Contact forces on a line: energy bounds for AAB, ABB and AABB with masses 1 : 6

Particles on a continuous line, at zero total momentum, have H = Σpᵢ²/2mᵢ − Σgᵢⱼ δ(xᵢ − xⱼ), with ħ = 1, masses m_A = 1 and m_B = 6, and couplings g_AA = 1, g_AB = 2 and g_BB = 0. Like particles are bosons. Bound the bottom E of the spectrum of AAB, ABB and AABB, and test its stability.

Bounds given as decimals are rounded outwards (lower ones down, upper ones up), and decimal values of ε down. Percentages come from the printed numbers.

Pairs. If the kinetic energy is shared out as Σaᵢⱼpᵢⱼ², with pᵢⱼ conjugate to xᵢ − xⱼ, each attractive pair contributes at least −g²/4a. With μ the reduced mass, the naive a = 1/[2μ(N − 1)], for N particles, drops the pairs' overall motion, and Hall and Post's a = (mᵢ + mⱼ)/(2μΣm) does not. Their optimized version also mixes spectators' momenta into each pᵢⱼ (particles are numbered alphabetically). Percentages are gaps to the best upper bound, relative to its size.
For AAB, the attractive pairs AA and AB get a = (1/2, 7/24) and E ≥ −1/2 + 2 × (−24/7) = −103/14 (64%), or a = (1/4, 49/96) and E ≥ −1 + 2 × (−96/49) = −241/49 (9.5%). With p₁₂ = (p₁ − p₂)/2 and p₁₃ = (p₁ − p₃)/2 − (1/3)p₂, the shares can be a = (0.31972, 0.48979), rounded down, and E ≥ −4.866 (8.3%).
For ABB, the attractive pairs AB get a = 7/24 and E ≥ 2 × (−24/7) = −48/7 (67%), or a = 49/156 and E ≥ 2 × (−156/49) = −312/49 (55%). With p₁₂ = (p₁ − p₂)/2 − (5/76)p₃, the shares can be a = 0.4418, rounded down, and E ≥ −4.527 (10%).
For AABB, the attractive pairs AA and AB get a = (1/3, 7/36) and E ≥ −3/4 + 4 × (−36/7) = −597/28 (99%), or a = (1/7, 7/24) and E ≥ −7/4 + 4 × (−24/7) = −433/28 (45%). With p₁₂ = (p₁ − p₂)/2 and p₁₃ = (p₁ − p₃)/2 − (7/29)p₂ − (9/58)p₄, the shares can be a = (0.23205, 0.34929), rounded down, and E ≥ −12.53 (17%).

Orderings. Cut space into the orderings of the particles, and split each contact's g into shares y and y′ for the two orderings that meet there. In one ordering, give the particles numbers u that step up by y from left to right. Completing the squares |∂ᵢΨ + 2mᵢuᵢΨ|², with Σmu shifted to 0, absorbs those shares and leaves the energy ε = −2[Σmu² − (Σmu)²/Σm], so E ≥ min ε. One choice is y = g/2. Another is Barta's, 2mᵢuᵢ = −∂ᵢ ln ψ for ψ = exp(−Σκᵢⱼ|xᵢ − xⱼ|) with κ = μg, and then ε is ψ's local energy. Mirror images are counted together.
For AAB, κ = 1/2 (AA) and 12/7 (AB).
ordering | ε for y = g/2 | 2mu from ψ | its ε
AAB | −79/16 | −31/14, −17/14, 24/7 | −4.169
ABA | −4 | −31/14, 0, 31/14 | −4.904
Halving is limited by AAB, where u = (0, 1/2, 3/2) and E ≥ −2[55/4 − (19/2)²/8] = −79/16 (9.9%). Barta's choice is limited by ABA, and gives E ≥ −4.904 (9.2%).
For ABB, κ = 12/7 (AB) and 0 (BB).
ordering | ε for y = g/2 | 2mu from ψ | its ε
ABB | −24/13 | −24/7, 12/7, 12/7 | −312/49
BAB | −24 | −12/7, 0, 12/7 | −24/49
Halving is limited by BAB, where u = (0, 1, 2) and E ≥ −2[25 − 13²/13] = −24 (485%). Barta's choice is limited by ABB, and gives E ≥ −312/49 (55%).
For AABB, κ = 1/2 (AA), 12/7 (AB) and 0 (BB).
ordering | ε for y = g/2 | 2mu from ψ | its ε
AABB | −157/28 | −55/14, −41/14, 24/7, 24/7 | −391/28
ABAB | −220/7 | −55/14, 0, 1/2, 24/7 | −247/28
ABBA | −4 | −55/14, 0, 0, 55/14 | −15.44
BAAB | −151/4 | −24/7, −1/2, 1/2, 24/7 | −2.21
Halving is limited by BAAB, where u = (0, 1, 3/2, 5/2) and E ≥ −2[163/4 − (35/2)²/14] = −151/4 (253%). Barta's choice is limited by ABBA, and gives E ≥ −15.44 (44%).

Best shares. Maximizing min ε, with y + y′ ≥ g at each contact, is a convex problem, whose solution is rounded here. The last column compares its multipliers with the orderings' probabilities in the best one-term trial state, each rounded so that they add up to 1. For AAB:
ordering | y | ε | probability
AAB | 0.5, 0.94 | −4.499 | 0.543 / 0.557
ABA | 1.06, 1.06 | −4.495 | 0.457 / 0.443
So E ≥ −4.499, and with six decimals in y, E ≥ −4.4966 (0.091%, 0.05 s).
For ABB:
ordering | y | ε | probability
ABB | 1.57, 0 | −4.551 | 0.783 / 0.659
BAB | 0.43, 0.43 | −4.438 | 0.217 / 0.341
So E ≥ −4.551, and with six decimals in y, E ≥ −4.526 (10%, <0.01 s).
For AABB:
ordering | y | ε | probability
AABB | 0.5, 1.53, 0 | −11.12 | 0.338 / 0.291
ABAB | 1.58, 0.47, 0.33 | −11.17 | 0.302 / 0.345
ABBA | 1.67, 0, 1.67 | −11.16 | 0.291 / 0.240
BAAB | 0.42, 0.5, 0.42 | −11.03 | 0.069 / 0.124
So E ≥ −11.17, and with six decimals in y, E ≥ −11.14 (4.2%, 0.02 s).

Upper bounds. The state exp(−Σ c × gap between neighbours) is continuous if each rate c depends only on the two groups that the gap separates, and an ordering then has weight Π1/c, as does its mirror image.
For AAB, ψ has c = 31/14 (A|AB) and 24/7 (B|AA), and the weighted mean of its unrounded ε gives E ≤ −4.488. Rates (2.2, 3.5) give −4.4914, and a sum of six such terms gives −4.4925 (0.1 s).
For ABB, ψ has c = 24/7 (A|BB) and 12/7 (B|AB), and the weighted mean of its ε gives E ≤ −24/7. Rates (3, 2.9) give −4.002, and a sum of six such terms gives −4.106 (0.8 s).
For AABB, ψ has c = 55/14 (A|ABB), 24/7 (B|AAB), 48/7 (AA|BB) and 55/14 (AB|AB), and the weighted mean of its unrounded ε gives E ≤ −9.61. Rates (3.6, 5, 6.4, 5.4) give −10.51, and a sum of six such terms gives −10.69 (3.5 s).

Result. The same method bounds the fragments, whose energies are the break-up thresholds. For AAB, −4.4966 ≤ E ≤ −4.4925. The thresholds obey E(AB) ≥ −12/7 and E(AA) ≥ −1/4, so AAB is stable by at least 2.7. For ABB, −4.526 ≤ E ≤ −4.106. The thresholds obey E(AB) ≥ −12/7 and E(BB) ≥ 0, so ABB is stable by at least 2.3. For AABB, −11.14 ≤ E ≤ −10.69. The thresholds obey E(ABB) ≥ −4.53, E(AAB) ≥ −4.50, E(AB) + E(AB) ≥ −3.43 and E(BB) + E(AA) ≥ −0.25, so AABB is stable by at least 6.1.